Completing the square for H₆⁵⁺ as a piece of the face-centred cubic lattice

Nuclei 1–6, each of charge 1, are fixed at (0,1,1), (1,0,1), (1,1,0), (2,2,0), (2,3,1) and (3,2,1), in units of 0.8/√2. An electron in ℝ³, at distances r₁, …, r₆ from them, has H = −½Δ − 1/r₁ − … − 1/r₆ in atomic units. We bound its ground energy E from below by an inequality that holds point by point.

Bounds are rounded outwards (lower ones down, upper ones up). Gaps, and the percentages of them closed, come from the printed numbers.

For any real vector field F, ‖∇ψ + Fψ‖² ≥ 0 shows that E is at least the infimum of W = V + ½div F − ½|F|², V being H's potential. With unit vectors uᵢ pointing away from the nuclei, div uᵢ = 2/rᵢ. So F = u₁ + u₂ + u₃ + u₄ + u₅ + u₆ cancels V exactly, but reaches |F| = 6 far away and proves only E ≥ −18.

The point group C₂v makes the sites within {1,2,5,6} and {3,4} equivalent. The distances are
site | to 1 | to 2 | to 3 | to 4 | to 5 | to 6
1 | 0 | 0.8 | 0.8 | 1.39 | 1.6 | 1.79
3 | 0.8 | 0.8 | 0 | 0.8 | 1.39 | 1.39

Keep those cusps but let F = Σ fᵢuᵢ weaken with tᵢ = rᵢ/(rᵢ + 1). Then V + ½div F = Σ [(fᵢ − Zᵢ)/rᵢ + ½uᵢ·∇fᵢ], Zᵢ being the charges. Tuning the coefficients, and then searching among round ones nearby, gives
f₁ = 1 − 1.1t₁ − 2.6t₁² + t₁t₂ + 0.6t₁t₃ + 0.9t₁t₄ + 0.6t₁t₅ − 0.4t₁t₆,
f₃ = 1 − 2.3t₃ − 1.9t₃² + 1.4t₃(t₁+t₂) + 0.2t₃t₄ + 0.9t₃(t₅+t₆),
and the others by symmetry. Far away every t is 1, so Σ fᵢ = 4×0 + 2×1.6 = 3.2 and W = −5.12. At some nearer points, in floating point, with W from the two rounded columns before it:
point | all tᵢ | all fᵢ | V + ½div F | ½F² | W
centroid | 0.48 0.48 0.35 0.35 0.48 0.48 | 0.41 0.41 0.75 0.75 0.41 0.41 | −5.413 | 0.238 | −5.651
midway 1–2 | 0.29 0.29 0.41 0.57 0.62 0.62 | 0.81 0.81 0.57 0.40 0.17 0.17 | −4.345 | 0.738 | −5.083
midway 3–4 | 0.51 0.51 0.29 0.29 0.51 0.51 | 0.28 0.28 0.88 0.88 0.28 0.28 | −4.987 | 0.185 | −5.172
midway 1–3 | 0.29 0.41 0.29 0.51 0.59 0.61 | 0.80 0.54 0.80 0.53 0.14 0.15 | −4.834 | 0.387 | −5.221
midway 1–4 | 0.41 0.47 0.29 0.41 0.51 0.55 | 0.57 0.41 0.84 0.70 0.32 0.25 | −5.244 | 0.386 | −5.630
At a nucleus W stays finite, but can depend on the direction of approach: −4.62 ± 0.60 at 1 and −5.17 ± 0.23 at 3. The lowest value that a search finds is −5.683, at the distances 0.31, 1.0, 1.1, 1.7, 1.9, 2.1 from the nuclei. Points prove nothing between them, so interval arithmetic covers space, up to symmetry, with about 90000 boxes, and proves W ≥ −5.69 in all of them and beyond. Hence E ≥ −5.69.

W is concave in the coefficients, so tuning them is a convex problem. The proved floors below come from unrounded coefficients, tuned with a penalty on their size and a margin far away to spare boxes; the last column is the optimum without those, on sample points and uncertified. If ten million boxes give no proof, the penalty is raised, and the table counts only the last try. Gaps are measured from the top of −5.4643 ≤ E ≤ −5.4617, which 13 Sturmian shells give in 1.7 s.
terms in fᵢ | coefficients | E ≥ | gap/(−E) | boxes | time | optimum
tᵢ | 2 | −7.93 | 45% | 2000 | 0.3 s | −7.90
up to tᵢ² | 4 | −7.14 | 31% | 7000 | 0.5 s | −7.07
up to tᵢ⁴ | 8 | −6.26 | 15% | 60000 | 0.9 s | −6.22
up to tᵢ², tᵢtⱼ | 12 | −5.67 | 3.8% | 200000 | 2.5 s | −5.65
up to tᵢ³, tᵢtⱼ | 14 | −5.537 | 1.4% | 1000000 | 25 s | −5.531
up to tᵢ⁴, tᵢtⱼ, tᵢ²tⱼ, tᵢtⱼ² | 32 | −5.498 | 0.66% | 6000000 | 49 s | −5.494

From the optimum −7.07, two more powers of tᵢ close 53% of the gap, and the products tᵢtⱼ instead close 88%. Leaving out one product and its symmetric partners lowers the optimum −5.65 to −5.69 for t₁t₃ (0.8 apart), but widens the fourth row's optimal gap by under a fifth for t₁t₂ (0.8 apart), t₁t₄ (1.39 apart), t₁t₅ (1.6 apart), t₁t₆ (1.79 apart) or t₃t₄ (0.8 apart).